A two-dimensional donor in a disc with a magnetic field and a flux line: Temple and Lehmann bounds

In effective atomic units, H = ½(−i∇ + A)² − 2/r acts in the 2D continuum region r < 0.25, with ψ = 0 at r = 0.25. The vector potential A_φ = 32r + 0.5/r describes a uniform field B = 64 and a line of 0.5 flux quanta at the centre. States go as e^(imφ). The wave function is regular at r = 0. Enclose E, the lowest level with m = 0. Levels are counted within that sector.

Bounds, including intermediate ones, are rounded outwards (lower ones down, upper ones up). Gaps and percentages come from the printed numbers.

If E < ρ ≤ E₂, the second level, then (H − E)(H − ρ) ≥ 0. That gives Temple's E ≥ ⟨H⟩ − variance/(ρ − ⟨H⟩) whenever ⟨H⟩ < ρ. Here ½(m/r + A_φ)² = 0.125/r² + 16 + 512r², so the kinetic energy has angular momentum 1/2. The terms 16 + 512r² are at least 16. Removing the wall at r = 0.25 lowers every level, to the Coulomb level n = 1/2 + 3/2 = 2, so E₂ ≥ −2²/(2·2²) + 16 = 15.50. A share 0.08 of the kinetic energy holds −2/r above its level n = 1, −2/0.08. The other 0.92 sees the empty cavity, whose second level exceeds 315.8, so E₂ ≥ 0.92·315.8 − 2/0.08 + 16 ≥ 281.5. The tangent 2/r ≤ (3/32)/r² + 32/3 turns the empty cavity's Bessel order 1/2 into 1/4. That function's second positive zero exceeds 5.906, so E₂ ≥ 5.906²/0.125 − 32/3 + 16 ≥ 284.3. Rounding down, take ρ = 284.

Put r = 0.25x and write the radial function as r^(1/2) f(x). On 0 < x < 1,
  Hf = [−8x f″ − 16f′ − (8 − 16x − 32x³)f]/x.
The measure is x² dx, and f needs f(1) = 0. The first three basis functions are
  f₁ = 1 − x,  Hf₁ = 8/x + 24 − 16x + 32x² − 32x³
  f₂ = x − x²,  Hf₂ = −16/x + 40 + 24x − 16x² + 32x³ − 32x⁴
  f₃ = x² − x³,  Hf₃ = −48 + 88x + 24x² − 16x³ + 32x⁴ − 32x⁵
i, j | ⟨fᵢ, fⱼ⟩ | ⟨fᵢ, Hfⱼ⟩ | ⟨Hfᵢ, Hfⱼ⟩
1, 1 | 1/30 | 298/105 | 17536/63
1, 2 | 1/60 | 32/21 | 62096/315
2, 2 | 1/105 | 382/315 | 1078304/3465
1, 3 | 1/105 | 298/315 | 125056/693
2, 3 | 1/168 | 286/315 | 29968/99
3, 3 | 1/252 | 59/77 | 1047328/3003

Alone, f₁ has ⟨H⟩ = 596/7 ≈ 85.14 and variance 1101. Subtracting 1101/198.9 ≈ 5.54 gives E ≥ 79.60.
The 2×2 secular equation 21ε² − 8816ε + 592576 = 0 has roots 84.040 and 335.78 (rounded up), so E ≤ 84.040. Lehmann's vector, which maximizes the Temple bound, is near
  f = 3f₁ − f₂ = 3 − 4x + x²,
  Hf = 40/x + 32 − 72x + 112x² − 128x³ + 32x⁴,
with ⟨H⟩ = 2774/33 ≈ 84.061 and variance 730.35. Subtracting 730.35/199.94 ≈ 3.653 gives E ≥ 80.40.
The 3×3 secular equation ε³ − 1227.030ε² + 365967.5ε − 2.257862e7 ≈ 0 has roots 83.464, 334.27 and 809.31 (rounded up), so E ≤ 83.464. Lehmann's vector is near
  f = 9f₁ + 4f₂ − 6f₃ = 9 − 5x − 10x² + 6x³,
  Hf = 8/x + 664 − 576x + 80x² − 64x³ − 320x⁴ + 192x⁵,
with ⟨H⟩ = 1668988/19965 ≈ 83.59569 and variance 42.433. Subtracting 42.433/200.40 ≈ 0.21174 gives E ≥ 83.383.

More polynomials close the gap, which is given relative to Δ = E₂ − E ≈ 234:
functions | Ritz upper | Temple with Ritz's vector | Lehmann lower | gap/Δ | seconds
1 | 85.2 | 79.6 | 79.6 | 0.024 | 0.002
2 | 84.1 | 80.4 | 80.5 | 0.015 | 0.002
3 | 83.464 | 83.192 | 83.389 | 3.2e-4 | 0.003
4 | 83.4434 | 83.4234 | 83.4338 | 4.1e-5 | 0.004
6 | 83.4425899 | 83.4425731 | 83.4425827 | 3.1e-8 | 0.007

The lower bound that each floor gives, with three functions (the last is min Hψ/ψ for a polynomial with one node):
floor | ρ | Lehmann
free atom | 15.5 | no bound
shared kinetic energy | 281.5 | 83.3862
inverse-square tangent | 284.3 | 83.3897
local energy | 317 | 83.4286
At ρ = 284, raising the lower bound from 83.389 to 83.4425827 closes 71% of the 3-function gap.

Local-energy bounds on the same level as the outer wall moves:
outer wall's r | lower | upper
0.175 | 153.08 | 153.09
0.225 | 98.27 | 98.28
0.25 | 83.44 | 83.45
0.325 | 60.85 | 60.86